Delsarte–Yudin bounds for 34 particles on the sphere S⁴ with the flat-topped repulsion exp(−(r/1.2)⁸)

N = 34 classical particles lie on the unit sphere in ℝ⁵, and r is the chord between two. The energy E sums exp(−(r/1.2)⁸) over all 561 pairs, and E₀ is its minimum. Particles may coincide.

Bounds are rounded outwards (lower ones down, upper ones up). Gaps and the slack on the trial come from the printed bounds.

Write exp(−(r/1.2)⁸) as f(t), with t = x·y = 1 − r²/2. The zonal polynomials of S⁴ are P₁ = t, P₂ = (5t² − 1)/4, P₃ = (7t³ − 3t)/4, P₄ = (21t⁴ − 14t² + 1)/8, P₅ = (33t⁵ − 30t³ + 5t)/8, … By the addition theorem, each structure factor S_k = 1 + (1/17) Σ_pairs P_k(t) is a sum of squares. For h = Σ c_k P_k,
E = 578 c₀ − 17 h(1) + Σ_pairs (f − h) + 17 Σ_(k≥1) c_k S_k,
so E₀ ≥ 578 c₀ − 17 h(1) if h ≤ f and c₁, c₂, … ≥ 0. Numerically f = 0.259 + 0.688 P₁ + 0.572 P₂ − 0.133 P₃ − 0.547 P₄ − 0.204 P₅ + 0.288 P₆ + … The negative P₃ term rules out h = f.

Linear programs find h, and interval arithmetic proves h ≤ f. The dual optimum (uncertified) gives a particle w partners at each contact point t, and its first negative S_k shows the least degree worth trying next.
degree | t (w) with w ≥ 0.01 | f(t) | lower bound | next S_k ≤ −0.002 (k ≤ 20) | seconds
1 | −0.03 (33) | 0.015 | 8.4 | S₂ = −7.2 | 0.05
2 | −1 (3.9), 0.036 (27.2), 1 (1.9) | <10⁻¹², 0.04, 1 | 50.78 | S₃ = −1.7 | 0.02
3 | −1 (3.4), 0 (27.2), 1 (2.4) | <10⁻¹², 0.024, 1 | 51.99 | – | 0.04

The best of 300 descents puts the particles on 10 sites, to within r = 0.02: 4 sites holding 4 and 6 sites holding 3. Pairs of sites lie at t = −0.999 (×5), −0.019 (×6), −0.009 (×8), −0.0002 (×12), 0.010 (×8), 0.020 (×6). Its S_k start 0.064, 0.030, 0.17, 10, 0.10, 4.7. Its verified energy gives 51.99 ≤ E₀ ≤ 53.00. Relative to the upper bound, the gap is 84% at degree 1, 4.2% at 2 and 1.9% at 3.

A short certificate is exactly
h = 0.11935 + 0.4202 P₁ + 0.3806 P₂ + 0.0798 P₃,
with h ≤ f proved on 18 subintervals. It has h(1) = 0.99995 against f(1) = 1, so E₀ ≥ 51.98. Its slack on the trial is 1.02. From unrounded values, the S_k supply 86.8% of that, including S₁ (45.2%), S₂ (19.0%) and S₃ (22.6%). The table shares out the rest, assigning the trial's pairs to the nearest local minimum of f − h.
t | P₁, P₂, P₃ | f | h | pairs | share of slack
−1 | −1, 1, −1 | <10⁻¹² | −0.00005 | 57 | 0.9%
1×10⁻⁵ | 1×10⁻⁵, −0.25, −7×10⁻⁶ | 0.02421 | 0.02420 | 462 | 12.1%
1 | 1, 1, 1 | 1.00000 | 0.99995 | 42 | 0.2%

The same h gives E₀ ≥ 0.059675N² − 0.499975N for every N.
N | lower | trial's sites × occupancy | upper
32 | 45.108 | 2×4 + 8×3 | 45.813
33 | 48.486 | 3×4 + 7×3 | 49.394
34 | 51.98 | 4×4 + 6×3 | 53.00
35 | 55.60 | 5×4 + 5×3 | 56.62
36 | 59.33 | 6×4 + 4×3 | 60.35

Must particles come close? If all pairs have r ≥ r₀, h ≤ f is only needed there, and degree 20 gives E ≥ 52.09 for r₀ = 0.05, E ≥ 52.38 for r₀ = 0.1 and E ≥ 53.59 for r₀ = 0.2. The last exceeds the upper bound, so every ground state has a pair with r < 0.2.